Electron capture from He⁺ (n = 2) into Al¹²⁺ (n = 10)

An electron in ℝ³ has H = −½Δ − 13/r_A − 2/r_B in atomic units, with A and B fixed R apart. In ξ = (r_A+r_B)/R and η = (r_B−r_A)/R, the level 11nσ of AlHe¹⁴⁺ has axial angular momentum m = 0, no node in ξ and 10 nodes in η, and 12oσ has one more in η (the names are those of the united atom). How close do their energies E come for 25 ≤ R ≤ 38?

Bounds are rounded outwards (lower ones down, upper ones up). Percentages and the tables' bounds on the gap come from the printed numbers.

A's n = 10 parabolic state with n₁ = 0, n₂ = 9 has E ≈ −0.8450 − 2/R − 270/(13R²) − 229.0/R³, and B's n = 2 state with n₂ = 1 has E ≈ −1/2 − 13/R − 39/(2R²) − 39/(2R³). To order 1/R these uncertified curves meet at 11/(69/200) = 31.9, and with all their terms at 31.1. Their combinations have 9 + 1 = 10 or 11 nodes in η.

With E = −2p²/R², 2r_Ar_B(H−E) is the sum of X = −∂(ξ²−1)∂ + p²(ξ²−1) − 15Rξ on ξ > 1 and Y = −∂(1−η²)∂ + p²(1−η²) − 11Rη on |η| < 1. Both levels use X's lowest eigenvalue α, with Y's eleventh or twelfth β. Those never coincide, so 11nσ and 12oσ can't cross. As α + β grows with p and vanishes at a level, the level is above a trial energy exactly when α + β > 0 there. On Laguerre and Legendre series, X and Y are diagonal plus a sum of squares. Dropping the squares beyond a cut gives exact floors under α and β, and zeroing the coefficients beyond it gives ceilings.
At R = 30.757 and p = 21.1455, 11nσ has α ≤ −430.462 and β ≤ 430.453, so α + β ≤ −0.009, and 12oσ has α ≥ −430.463 and β ≥ 430.474, so α + β ≥ 0.011. In Y, 447.1(1−η²) − 338.3η crests at η = −0.38 with the value 511.1, 80.6 above 11nσ's β ≈ 430.5, so the electron has to tunnel from B to A.

At 30.757, cuts at N Laguerre and L Legendre terms give:
N | L | 11nσ | 12oσ | apart by at least | time
2 | 24 | [−1.78, −0.94] | [−1.47, −0.86] | overlap | 20 ms
2 | 27 | [−1.19, −0.94] | [−1.03, −0.91] | overlap | 30 ms
3 | 30 | [−0.9549, −0.9453] | [−0.9457, −0.9425] | overlap | 30 ms
3 | 33 | [−0.94574, −0.94533] | [−0.94563, −0.94521] | overlap | 30 ms
4 | 36 | [−0.945371, −0.945367] | [−0.945267, −0.945263] | 0.0001 | 30 ms
5 | 39 | [−0.945369, −0.945368] | [−0.945264, −0.945263] | 0.000104 | 40 ms

From 25 to 38 the two trade places. The last column has each one's probability (uncertified) of being on B's side of the crest in Y's potential.
R | 11nσ | 12oσ | gap ≤ | on B
25 | [−1.057, −1.056] | [−0.990, −0.989] | 0.068 | >0.99, 0.01
30.73 | [−0.94575, −0.94574] | [−0.94545, −0.94544] | 0.00031 | 0.97, 0.03
30.75 | [−0.94546, −0.94545] | [−0.94533, −0.94532] | 0.00014 | 0.79, 0.21
30.757 | [−0.9453681, −0.9453680] | [−0.9452637, −0.9452636] | 0.000105 | 0.52, 0.48
30.765 | [−0.94530, −0.94529] | [−0.94517, −0.94516] | 0.00014 | 0.20, 0.80
30.78 | [−0.94521, −0.94520] | [−0.94496, −0.94495] | 0.00026 | 0.04, 0.96
38 | [−0.919, −0.918] | [−0.857, −0.856] | 0.063 | <0.01, >0.99

A table says nothing between its rows, but the product RE falls as R grows, by the virial theorem. So on a stretch [x, y] the gap is at least (y × 12oσ's floor at y − x × 11nσ's ceiling at x)/y. For instance,
on [35.8, 38], (35.8×0.924 − 38×0.857)/38 ≥ 0.0135;
on [34.3, 35.8], (34.3×0.929 − 35.8×0.88)/35.8 ≥ 0.0100;
on [33.2, 34.3], (33.2×0.934 − 34.3×0.897)/34.3 ≥ 0.00704;
on [30.7584, 30.7601], (30.7584×0.945353 − 30.7601×0.945231)/30.7601 ≥ 6.97×10⁻⁵;
on [30.7567, 30.7584], (30.7567×0.945371 − 30.7584×0.94525)/30.7584 ≥ 6.87×10⁻⁵;
on [30.755, 30.7567], (30.755×0.945389 − 30.7567×0.945267)/30.7567 ≥ 6.97×10⁻⁵;
on [26.3, 27.8], (26.3×1.026 − 27.8×0.964)/27.8 ≥ 0.00664;
on [25, 26.3], (25×1.056 − 26.3×0.977)/26.3 ≥ 0.0268.
45 stretches prove a gap of at least 6.00×10⁻⁵, 68 stretches (2.3 s) prove 9.50×10⁻⁵, and 119 stretches (4.8 s) prove 0.000102. So the least gap is in [0.000102, 0.000105], which fixes it to 2.9%; its top end is 0.021% of He⁺'s n = 2 binding energy.

The slopes of the two series differ by 11/R² − 2.54/R³ − 628/R⁴ = 0.0108 at R = 30.8. With that, Landau–Zener theory (no bound) gives even odds of capture in one passage at the radial speed π(0.000105)²/(2 ln 2 × 0.0108) = 2.3×10⁻⁶.